Three protons and three neutrons in the 0g9/2 shell with a delta force: bounds on the lowest I = 2, T = 0 level

Three protons and three neutrons occupy one j = 9/2 orbit, a finite basis of 20 states, as in the simplest model of ⁸⁶Tc on a ⁸⁰Zr core. In MeV,
H = −2 n₀ − 0.52 n₁ − 0.48 n₂ − 0.22 n₃ − 0.25 n₄ − 0.18 n₅ − 0.15 n₆ − 0.2 n₇ − 0.08 n₈ − 0.36 n₉,
where n_J counts the pairs of angular momentum J = 0, …, 9 (isospin 1 for even J, 0 for odd). The pair energies are those of an attractive contact force whose spin-triplet strength is 0.5 times its singlet strength, scaled and rounded. Bound E, the lowest of the ten levels with total spin I = 2 and isospin T = 0.

Bounds are rounded outwards (lower ones down, upper ones up), and the certificate's collected terms down. Gaps and percentages come from the printed numbers.

⟨H⟩ depends only on the mean n_J ≥ 0, so minimizing it under any conditions that every state obeys bounds E from below. There are 6·5/2 = 15 pairs, so E ≥ 15·(−2) = −30. Written as a sum over pairs, T² fixes Y = n₀ + n₂ + n₄ + n₆ + n₈ at T(T + 1)/2 + 3·6·4/8 = 9. Likewise I² fixes X = 2 n₁ + 6 n₂ + 12 n₃ + 20 n₄ + 30 n₅ + 42 n₆ + 56 n₇ + 72 n₈ + 90 n₉ at I(I + 1) + 6·4·j(j + 1) = 6 + 594 = 600. These sum rules give −18.56, at n₀ = 49/6, n₈ = 5/6 and n₉ = 6.

The square of the rank-k multipole operator (k = 2, …, 9) can't be negative. Recoupled into pairs, it is G_k = 6 + 2 Σ R_k(J) n_J ≥ 0, with R_k(J) = −10(−1)^J{9/2 9/2 J; 9/2 9/2 k} (a 6j symbol). The isovector one (k ≥ 1) is G′_k = 18 + 2 (Σ_(J even) − 3 Σ_(J odd)) R_k(J) n_J ≥ 0. The SO(5) quasi-spin Casimir gives n₀ = [(6 − v)(20 − v)/4 + t(t + 1)]/10 at seniority v and reduced isospin t. State counting allows (v, t) = (4, 1) and (6, 0), with n₀ = 1 and 0, so n₀ ≤ 1.

Of these 18 inequalities the minimum violates eight. Each step imposes the violated one that raises the bound most. Only the closest runners-up are named, and bounds come from the unrounded minima.
1. Imposing n₀ ≤ 1 gives E ≥ −7.93, at n₀ = 1, n₂ = 86/11, n₈ = 2/11 and n₉ = 6. In its place, G₅ (which was −10) would give −12.89, G₉ (which was −10) would give −13.03 and G₇ (which was −10) would give −13.55.
2. G′₁ = 18 − (198 n₀ − 570 n₁ + 174 n₂ − 450 n₃ + 118 n₄ − 234 n₅ + 30 n₆ + 78 n₇ − 90 n₈ + 486 n₉)/99 is −27.0 there. Imposing G′₁ ≥ 0 gives E ≥ −7.22, at n₀ = 1, n₁ ≈ 1.90, n₂ = 465/88, n₈ = 239/88 and n₉ ≈ 4.10. In its place, G₉ (which was −4.5) would give −7.39 and G′₃ (which was −0.20) would give −7.92.
3. G₃ = 6 − (6006 n₀ + 4550 n₁ + 2093 n₂ − 555 n₃ − 2429 n₄ − 2709 n₅ − 1120 n₆ + 1568 n₇ + 2940 n₈ − 1764 n₉)/3003 is −2.81 there. Imposing G₃ ≥ 0 gives E ≥ −6.97, at n₀ = 1, n₁ ≈ 1.90, n₂ ≈ 4.24, n₆ ≈ 2.30, n₈ ≈ 1.46 and n₉ ≈ 4.10.
4. G′₂ = 18 + (66 n₀ − 174 n₁ + 43 n₂ − 69 n₃ + n₄ + 57 n₅ − 32 n₆ + 96 n₇ − 12 n₈ − 108 n₉)/33 is −0.67 there. Imposing G′₂ ≥ 0 gives E ≥ −6.96, at n₀ = 1, n₁ ≈ 1.90, n₂ ≈ 4.07, n₄ ≈ 0.817, n₆ ≈ 1.25, n₈ ≈ 1.86 and n₉ ≈ 4.10.
Now all 18 hold. For a certificate, subtract the conditions with rounded multipliers, collect terms, and give all 15 pairs the lowest coefficient:
H ≥ H − 1.36 (1 − n₀) − 0.0434 G′₁ − 0.0942 G₃ − 0.00254 G′₂ − 0.253 (Y − 9) − 0.00477 (X − 600)
≥ 2.3868 − 0.6229 n₀ − 0.6233 n₁ − 0.6230 n₂ − 0.4867 n₃ − 0.6230 n₄ − 0.5151 n₅ − 0.6229 n₆ − 0.3912 n₇ − 0.6228 n₈ − 0.6233 n₉
≥ 2.3868 − 15·0.6233 ≥ −6.97. The unrounded certificate, which isn't printed, proves the stronger −6.96.
Leaving out one group at a time, the linear program falls to −9.50 without seniority, to −7.33 without the G′_k and to −7.22 without the odd-rank G_k, and can spare the even-rank G_k.

Trial states in this sector bound E from above. One of greatest G₂, with n_J ≈ 0.80, 0.84, 2.19, 1.20, 2.23, 0.81, 0.76, 0.89, 3.01, 2.25, gives E ≤ −5.40. The best I = 2, T = 0 vector in 858 determinants (0.3 s), with n_J ≈ 0.98, 1.13, 1.95, 0.96, 1.40, 0.89, 1.87, 0.96, 2.80, 2.07, gives E ≤ −5.63. The best vector's excess of 1.34 MeV over −6.97 comes from the certificate's terms (multiplier times value in the unrounded state), led by 0.0434·15.0 for G′₁ (49%), 0.2321·0.956 for n₇ (17%), 0.0942·1.76 for G₃ (12%), 0.1366·0.960 for n₃ (10%) and 0.1082·0.890 for n₅ (7%).

For O of the form a†a†a† (T1) or a†a†a (T2), the three-body terms of O†O + OO† ≥ 0 cancel, which leaves 49 matrix conditions on the n_J, of size ≤ 10. Step 4 violates 17, above all T2 at rank 11/2 and isospin 1/2. That one implies 3 n₀ + 42 n₁ − 16 n₂ + 124 n₃ − 2 n₄ + 79 n₅ + 8 n₆ + 40 n₇ + 24 n₈ − 44 n₉ ≥ 0, where step 4 has −110, and this cut alone gives −6.78. With all 49, a minimum (uncertified) has n_J ≈ 1.00, 1.25, 3.63, 0.42, 1.57, 0.64, 0.21, 0.23, 2.59, 3.47.
conditions | E ≥ | gap | time
sum rules | −18.56 | 643% | <1 ms
linear program | −6.96 | 66% | 2 ms
+ T1 | −6.96 | 66% | 30 ms
+ T2 | −6.53 | 45% | 80 ms
Gaps to the upper bound are shares of the 2.01 MeV of binding below −3.62, the mean energy of all T = 0 states. So −6.53 ≤ E ≤ −5.63 MeV, with the lower bound from the T2 row, whose own certificate isn't printed.

Nearby spins have these numbers of levels, two lower bounds and upper bound.
I | levels | linear program | + T1, T2 | E ≤
1 | 13 | −8.07 | −7.66 | −6.69
2 | 10 | −6.96 | −6.53 | −5.63
3 | 24 | −8.02 | −7.61 | −6.59
4 | 19 | −6.90 | −6.46 | −5.55
5 | 28 | −7.94 | −7.52 | −6.59
6 | 24 | −6.79 | −6.35 | −5.60
7 | 30 | −7.81 | −7.38 | −6.59
8 | 22 | −6.65 | −6.19 | −5.81
The lowest T = 0 level lies at or below −6.69. Run on all 20 possible spins, listed or not, the linear program leaves I = 1, 2, 3, 4, 5, 6, 7 or 9 for it, the least bound among the rest being −6.65 at I = 8. Adding T1 and T2 leaves I = 1, 3, 5, 7 or 9, the least bound among the rest being −6.53 at I = 2.